A sum of squares for the cluster model in a field on an open chain of three sites

Each site has a spin ½ with Pauli matrices X, Y, Z, and a string is a product of these. Enclose the lowest eigenvalue E₀ of
  (a) H = −2X₁Z₂ − 2Z₁X₂Z₃ − 2Z₂X₃ − 3Y₁ − 3Y₂ − 3Y₃
  (b) H = −X₁Z₂ − 2Z₁X₂Z₃ − Z₂X₃ − 2Y₁ − Y₂ − 2Y₃

Bounds are rounded outwards (lower ones down, upper ones up). Unless stated otherwise, percentages come from the rounded numbers as printed.

(a) Giving each term its own lowest eigenvalue, E₀ ≥ −15. The aim is to write the energy as a constant plus squares A†A, whose means cannot be negative. H is unchanged by the site permutation (1 3). Average the ground state over the group that this generates, and write ≃ between operators that then have equal means. Then H ≃ −4X₁Z₂ − 2Z₁X₂Z₃ − 6Y₁ − 3Y₂. In A†A, two strings with real coefficients leave a cross term only if they commute, and a relative factor i reverses that. Take
  A₁ = Z₂X₃ − 3Y₂ − 2Z₁ − iZ₂ + 6iX₂X₃ − 2iZ₂Z₃ + 7X₂Z₃
    A₁†A₁ = 104 − 4Z₁Z₂X₃ − 40Y₂ − 88Y₃ + 38Y₂Y₃ + 12Z₁Y₂ − 6X₂ − 36Z₂X₃ − 12X₂Z₃ − 28Z₁X₂Z₃ + 4Z₃ − 14Y₂Z₃ ≃ 104 − 4Z₁Z₂X₃ − 40Y₂ − 88Y₁ + 38Y₁Y₂ − 2Z₁Y₂ − 6X₂ − 36X₁Z₂ − 12Z₁X₂ − 28Z₁X₂Z₃ + 4Z₁
  A₂ = 2X₂ + 6Z₃ − 4iZ₂Y₃ − Z₁Z₃ + X₂Z₃ − 5Y₁Y₂Z₃
    A₂†A₂ = 83 + 24X₂Z₃ − 16Y₂Y₃ − 4Z₁X₂Z₃ + 4Z₃ − 48Z₂X₃ − 12Z₁ + 12X₂ − 60Y₁Y₂ + 8Z₁Z₂X₃ − 2Z₁X₂ ≃ 83 + 22Z₁X₂ − 76Y₁Y₂ − 4Z₁X₂Z₃ − 8Z₁ − 48X₁Z₂ + 12X₂ + 8Z₁Z₂X₃
Let W = 2A₁†A₁ + A₂†A₂, and compare it with the energy term by term:
operator | coefficient in W | in 30H
X₁Z₂ | 2·(−36) − 48 = −120 | −120
Z₁X₂Z₃ | 2·(−28) − 4 = −60 | −60
Y₁ | 2·(−88) = −176 | −180
Y₂ | 2·(−40) = −80 | −90
Z₁Z₂X₃ | 2·(−4) + 8 = 0 | 0
Y₁Y₂ | 2·38 − 76 = 0 | 0
Z₁Y₂ | 2·(−2) = −4 | 0
X₂ | 2·(−6) + 12 = 0 | 0
Z₁X₂ | 2·(−12) + 22 = −2 | 0
Z₁ | 2·4 − 8 = 0 | 0
1 | 2·104 + 83 = 291 | 0
So 30H ≃ W − 291 − 4Y₁ − 10Y₂ + 4Z₁Y₂ + 2Z₁X₂. As ⟨W⟩ ≥ 0 and no string's mean exceeds 1 in size, E₀ ≥ (−291 − 4 − 10 − 4 − 2)/30 = −311/30 ≥ −10.3667.

For an upper bound, take the state (unnormalized, with Z = 1 on ↑):
  4|↑↑↑⟩ + (2 + 3i)|↑↑↓⟩ + (3 + 3i)|↑↓↑⟩ + (−4 + i)|↑↓↓⟩ + (2 + 3i)|↓↑↑⟩ + (−2 + 2i)|↓↑↓⟩ + (−4 + i)|↓↓↑⟩ − 3i|↓↓↓⟩ on sites 1, 2 and 3, with ⟨Y₁⟩ = ⟨Y₃⟩ = 98/111, ⟨Y₂⟩ = 92/111, ⟨X₁Z₂⟩ = ⟨Z₂X₃⟩ = 44/111, ⟨Z₁X₂Z₃⟩ = 32/111
This gives ⟨H⟩ = −2·(44/111) − 2·(32/111) − 2·(44/111) − 3·(98/111) − 3·(92/111) − 3·(98/111) = −368/37 ≤ −9.9459.

Hence −10.3667 ≤ E₀ ≤ −9.9459, a gap of 4.2% of the trial energy's depth below the spectrum's mean (at 0). Numerically (uncertified) E₀ ≈ −9.9869, so the lower bound has 90% of the slack. Of the unrounded lower bound's slack in the ground state, in shares rounded to add up, the squares in turn hold 11%, 6%, and the leftover terms 83%.

(b) Term by term, E₀ ≥ −9. Average as before. Then H ≃ −2X₁Z₂ − 2Z₁X₂Z₃ − 4Y₁ − Y₂. Take
  A₁ = 2Z₂X₃ − 4Y₂ − 5Z₁ − 2iZ₂ + 12iX₂X₃ + 10X₂Z₃
    A₁†A₁ = 293 − 20Z₁Z₂X₃ − 48Y₂ + 40Y₂Y₃ + 40Z₁Y₂ − 16X₂ − 96Z₂X₃ − 100Z₁X₂Z₃ − 40Y₂Z₃ − 240Y₃ ≃ 293 − 20Z₁Z₂X₃ − 48Y₂ + 40Y₁Y₂ − 16X₂ − 96X₁Z₂ − 100Z₁X₂Z₃ − 240Y₁
  A₂ = 2X₁Z₂ + 5Z₃ − 2iZ₂Y₃ − 4Y₁Y₂Z₃
    A₂†A₂ = 49 + 20X₁Z₂Z₃ − 16Z₁X₂Z₃ − 20Z₂X₃ − 40Y₁Y₂ ≃ 49 + 20Z₁Z₂X₃ − 16Z₁X₂Z₃ − 20X₁Z₂ − 40Y₁Y₂
Let W = A₁†A₁ + A₂†A₂:
operator | in W | in 60H
X₁Z₂ | −96 − 20 = −116 | −120
Z₁X₂Z₃ | −100 − 16 = −116 | −120
Y₁ | −240 | −240
Y₂ | −48 | −60
Z₁Z₂X₃ | −20 + 20 = 0 | 0
Y₁Y₂ | 40 − 40 = 0 | 0
X₂ | −16 | 0
1 | 293 + 49 = 342 | 0
So 60H ≃ W − 342 − 4X₁Z₂ − 4Z₁X₂Z₃ − 12Y₂ + 16X₂. Thus E₀ ≥ (−342 − 4 − 4 − 12 − 16)/60 = −63/10 = −6.3.

For an upper bound, take the state:
  6|↑↑↑⟩ + (3 + 4i)|↑↑↓⟩ + (4 + 5i)|↑↓↑⟩ − 5|↑↓↓⟩ + (3 + 4i)|↓↑↑⟩ + (−2 + 2i)|↓↑↓⟩ − 5|↓↓↑⟩ + (1 − 3i)|↓↓↓⟩ on sites 1, 2 and 3, with ⟨Y₁⟩ = ⟨Y₃⟩ = 4/5, ⟨Y₂⟩ = 148/195, ⟨X₁Z₂⟩ = ⟨Z₂X₃⟩ = 6/13, ⟨Z₁X₂Z₃⟩ = 92/195
This gives ⟨H⟩ = −6/13 − 2·(92/195) − 6/13 − 2·(4/5) − 148/195 − 2·(4/5) = −1136/195 ≤ −5.8256.

Hence −6.3 ≤ E₀ ≤ −5.8256, a gap of 8.1% of the trial energy's depth below the spectrum's mean (at 0). Numerically E₀ ≈ −5.8457, so the lower bound has 96% of the slack. The squares hold 7%, 20%, and the leftover terms 73%.